Bottom of the lowest band, from local energies, in a tetragonal lattice with space group P4₂/n

A particle in the infinite continuum has H = −∇² + V, where

V = −0.8 C₁ + 0.3 C₂
C₁ = cos x cos y cos z
C₂ = sin(2x + y) sin z + sin(x − 2y) sin z

The coordinates are the phases bᵢ·r of the cell's reciprocal basis, so ∇² = ∂x² + ∂y² + 0.75∂z², with energies in units of ħ²b₁²/2m. Reciprocal vectors G = (h, j, l) have integer entries, and |G|² = h² + j² + 0.75l². Bound the least energy E₀, which is measured from V's mean.

Bounds and percentage ranges are rounded outwards (lower limits down, upper ones up). Percentages come from the printed numbers.

Term by term V ≥ −(0.8×1 + 0.3×2) = −1.4, and subdividing the cell proves V ≥ v = −0.823. To improve on E₀ ≥ −0.823, write H = (∇ + ∇S)†·(∇ + ∇S) + ε, with S real and periodic. Here ε = V + ∇²S − |∇S|² is the local energy of exp(−S). The first term is nonnegative and annihilates exp(−S), so min ε ≤ E₀ ≤ max ε (Barta).

Build S from C₁ and C₂. Each symmetrized wave C below has −∇²C = tC, so its coefficient in ∇Cᵢ·∇Cⱼ is that in CᵢCⱼ times (tᵢ + tⱼ − t)/2.

wave | t | size at most
C₁ | 2.75 | 1
C₂ | 5.75 | 2
C₃ = cos 2z | 3 | 1
C₄ = cos 2x + cos 2y | 4 | 2
C₅ = sin x sin 2z − sin y sin 2z | 4 | 2
C₆ = cos 2x cos 2z + cos 2y cos 2z | 7 | 2
C₇ = cos 2x cos 2y | 8 | 1
C₈ = sin(2x − y) sin 2z + sin(x + 2y) sin 2z | 8 | 2
C₉ = cos(3x − y) − cos(x + 3y) | 10 | 2
C₁₀ = cos 2x cos 2y cos 2z | 11 | 1
C₁₁ = sin 3x sin 2z − sin 3y sin 2z | 12 | 2
C₁₂ = cos(3x − y) cos 2z − cos(x + 3y) cos 2z | 13 | 2
C₁₃ = sin(3x + 2y) sin 2z + sin(2x − 3y) sin 2z | 16 | 2
C₁₄ = cos(4x + 2y) + cos(2x − 4y) | 20 | 2
C₁₅ = cos(4x + 2y) cos 2z + cos(2x − 4y) cos 2z | 23 | 2

C₁² = 1/8 + (1/8) C₃ + (1/8) C₄ + (1/8) C₆ + (1/8) C₇ + (1/8) C₁₀, so |∇C₁|² = 11/32 + (5/32) C₃ + (3/32) C₄ − (3/32) C₆ − (5/32) C₇ − (11/32) C₁₀
C₁C₂ = (1/8) C₅ + (1/8) C₈ + (1/8) C₁₁ + (1/8) C₁₃, so ∇C₁·∇C₂ = (9/32) C₅ + (1/32) C₈ − (7/32) C₁₁ − (15/32) C₁₃
C₂² = 1/2 − (1/2) C₃ − (1/2) C₉ + (1/2) C₁₂ − (1/4) C₁₄ + (1/4) C₁₅, so |∇C₂|² = 23/8 − (17/8) C₃ − (3/8) C₉ − (3/8) C₁₂ + (17/16) C₁₄ − (23/16) C₁₅

For S = s₁C₁ + s₂C₂, ε has mean −0.34375 s₁² − 2.875 s₂², and its terms include C₁ times −0.8 − 2.75 s₁ and C₂ times 0.3 − 5.75 s₂.

The coefficients −16/55 and 6/115 would make ∇²S cancel V. Tuned for a term-by-term estimate, S = −0.29 C₁ + 0.052 C₂ gives
ε = −0.036683375 − 0.0025 C₁ + 0.001 C₂ − 0.007394625 C₃ − 0.007884375 C₄ + 0.0084825 C₅ + 0.007884375 C₆ + 0.013140625 C₇ + 0.0009425 C₈ + 0.001014 C₉ + 0.028909375 C₁₀ − 0.0065975 C₁₁ + 0.001014 C₁₂ − 0.0141375 C₁₃ − 0.002873 C₁₄ + 0.003887 C₁₅.
The waves add up to at most 0.16338 in size, so E₀ ≥ −0.2001.

Tuned for the true minimum, S = −0.28 C₁ + 0.051 C₂ gives
ε = −0.034427875 − 0.03 C₁ + 0.00675 C₂ − 0.006722875 C₃ − 0.00735 C₄ + 0.0080325 C₅ + 0.00735 C₆ + 0.01225 C₇ + 0.0008925 C₈ + 0.000975375 C₉ + 0.02695 C₁₀ − 0.0062475 C₁₁ + 0.000975375 C₁₂ − 0.0133875 C₁₃ − 0.0027635625 C₁₄ + 0.0037389375 C₁₅.
At (0, 0, π/2), ε ≈ −0.0848, and subdivision proves −0.0956 ≤ ε ≤ 0.031 everywhere.

Since min ε is concave in S, it can be maximized numerically, and then proved by subdivision. The listed waves join S in order of their terms' sizes in the last ε above. The shortfall is measured from the upper end of −0.03694 ≤ E₀ ≤ −0.03693, which Ritz's method and a Schur complement give in 451 fully symmetric functions (the ground state is positive, so it has that symmetry).

waves in S | rounded coefficients of C₁, C₂ | E₀ ≥ | relative shortfall | time
C₁ and C₂ | −0.28, 0.051 | −0.0948 | 157% | 80 ms
+ C₁₀, C₁₃ | −0.28, 0.053 | −0.0659 | 78% | 0.4 s
+ C₄, C₅, C₆ | −0.29, 0.052 | −0.0597 | 62% | 0.9 s
+ C₃, C₇, C₈, C₉, C₁₁, C₁₂, C₁₄, C₁₅ | −0.29, 0.052 | −0.0404 | 9.4% | 0.8 s
+ 15 more from the previous row's ε | −0.29, 0.052 | −0.0380 | 2.9% | 1.4 s

Add one wave to C₁ and C₂ and optimize again, for six of the 13 others. C₅ with a rounded coefficient of 0.0043 gives E₀ ≥ −0.0876 (removing 12% of the shortfall), C₁₀ with 0.0028 gives −0.0852 (17%), C₁₁ with −0.0010 gives −0.0928 (3.5%) and C₁₃ with −0.0011 gives −0.0878 (12%). C₄ and C₆ each remove little or nothing.

Second-order perturbation theory gives −0.8²×(1/8)/2.75 − 0.3²×(1/2)/5.75 ≈ −0.036917, which is provably too high, by 0.035% to 0.063% of |E₀|.